The inverse-distance sum at F in PH₂F from density matrices under an energy cap

PH₂F has the mirror plane yz, with z pointing from P to F and the PH₂ bisector tilted by ω from −z towards +y. It has P–H = 1.44 Å, P–F = 1.63 Å, ∠HPH = 91° and ω = 78°. Ĥ is the Coulomb Hamiltonian of 10 electrons (16 more are frozen) in 8 orbitals: 8a′² 2a″² 9a′² 3a″² 10a′² of Hartree–Fock (RHF) in cc-pVDZ, and the 3 virtual combinations closest to the STO-3G space. Its rounded integrals define a finite-basis problem, not the continuum one. Energies are in mEh, with totals counted from E(RHF) = −441.341 Eh. The Fock levels are 8a′ −676 (77% on F), 2a″ −670 (82% on F), 9a′ −642 (73% on F), 3a″ −511 (55% on H), 10a′ −398 (77% on P), 11a′ 324 (77% on P), 4a″ 364 (58% on P) and 12a′ 476 (51% on P). Percentages are uncertified weights of orbitals on sets of like atoms and, below, of vectors in excitations i → a of the RHF determinant (only the largest are listed).

ψ is the lowest of 606 ¹A′ states (in Cs), and A is the inverse-distance sum at F, Σ1/r over the active electrons, with r measured from the F nucleus (in a₀⁻¹). Operators are projected on these states. Enclose ⟨A⟩ in ψ by semidefinite programs over the 583 elements of the one- and two-electron density matrices, given the electron number N, the spin S and an upper bound U on the energy. Bounds are rounded outwards. Widths are taken from the printed bounds; other table entries, intermediate steps and diagnostics use unrounded values.

The one-electron matrix of A has the rounded eigenvalues 0.222, 0.223, 0.291, 0.301, 0.415, 1.152, 1.229, 1.235. Filling the unrounded ones from either end with 5 pairs gives A₋ = 2.9 ≤ A ≤ A₊ = 8.67. Shell by shell, RHF gives 2×1.021 (8a′) + 2×1.066 (2a″) + 2×0.971 (9a′) + 2×0.394 (3a″) + 2×0.346 (10a′) ≈ 7.6. Every state has ⟨O†O⟩ ≥ 0 for O ~ aa (D), a†a† (Q) and a†a (G), and ⟨O†O + OO†⟩ ≥ 0 for aaa (T1) and a†aa (T2). For O ~ a†a that keep its spin and spatial symmetry, the eigenstate ψ also obeys 13 Brillouin equations ⟨[Ĥ, O]⟩ = 0 (B) and, being the lowest, stability, ⟨[O†, [Ĥ, O]]⟩ ≥ 0 (St). So ⟨A⟩ lies between the extremes of A over all density matrices that pass these tests and have ⟨Ĥ⟩ ≤ U; no gap is needed. With U = −35.86, from full CI, verified dual solutions give these intervals, whose widths are in units of 0.0189, the distance from RHF's 7.5927 to the uncertified true 7.5738:
conditions | largest block | seconds | energy ≥ | ⟨A⟩ | width
D and occupations ≤ 2 | 21 | 0.97 | −5707 | [5.05, 8.67] | 190
DQ | 21 | 1.5 | −82 | [7.19, 7.79] | 32
DQG | 34 | 2.7 | −41.1 | [7.48, 7.66] | 9.5
DQG + B | 34 | 3.2 | −41.1 | [7.547, 7.589] | 2.2
DQG + T1 + T2 | 260 | 120 | −35.919 | [7.564, 7.584] | 1.1
DQG + T1 + T2 + B | 260 | 120 | −35.919 | [7.5716, 7.5757] | 0.22

B removes 77% of the DQG width. It cannot raise the energy bound, since the relaxed set is closed under orbital rotations. T1 and T2 take the distance from that bound to U from 5.24 to 0.059, for which a square-root law predicts a width of 0.18×√(0.059/5.24) ≈ 0.019; it is 0.02. Keeping occupations between 0 and 2, DQG + B gives [7.543, 7.593] without D, [7.517, 7.597] without Q and [7.30, 7.62] without G.

On states of this N and S, with the squares O†O sorted by O's spin, the DQG certificates read, with rounded multipliers, A − 7.48 ⪰ 0.00865(U − Ĥ) + squares, whose mean in ψ includes 60% from singlet G, 17% from triplet G and 9.4% from singlet Q; and 7.66 − A ⪰ 0.00840(U − Ĥ) + squares, whose mean in ψ includes 54% from singlet G, 19% from triplet G and 11% from singlet Q. DQG's extreme one-electron density matrices (uncertified) differ most in:
element | of A | at the minimum | in ψ | at the maximum
9a′–11a′ | 0.233 | −0.067 | −0.008 | 0.052
8a′–11a′ | 0.214 | −0.072 | −0.017 | 0.039
10a′–11a′ | 0.105 | −0.035 | 0.005 | 0.045
9a′–12a′ | 0.183 | −0.042 | −0.0004 | 0.037
The minimum has |⟨[Ĥ, O]⟩| = 100 for the rotation of 9a′ into 11a′, and a violated doublet T2 condition, led by a†(3a″) a(3a″) a(4a″). The maximum has |⟨[Ĥ, O]⟩| = 110 for the rotation of 9a′ into 11a′, and a violated doublet T2 condition, led by a†(12a′) a(12a′) a(3a″).

Looser caps give these intervals, beside the extremes over genuine states under the same cap:
cap U | all ¹A′ states (uncertified) | DQG | DQG + B | DQG + B + St
none | – | [2.90, 8.67] | [2.97, 8.43] | [5.48, 8.10]
0 (RHF) | [7.34, 7.80] | [7.31, 7.82] | [7.48, 7.63] | [7.48, 7.63]
−34.9 (CISD) | [7.535, 7.612] | [7.47, 7.67] | [7.545, 7.591] | [7.545, 7.591]
−35.86 (full CI) | [7.5712, 7.5763] | [7.48, 7.66] | [7.547, 7.589] | [7.547, 7.589]

Under the RHF and CISD caps, DQG + B gives a narrower interval than perfect knowledge of which density matrices belong to states would. With no cap, B and St leave 45% of DQG's interval, and B alone 95%. The RHF value, 7.59271, is first excluded by DQG + B, and DQG + T1 + T2 + B proves that correlation in this space lowers ⟨A⟩ by 0.0170 to 0.0212 a₀⁻¹.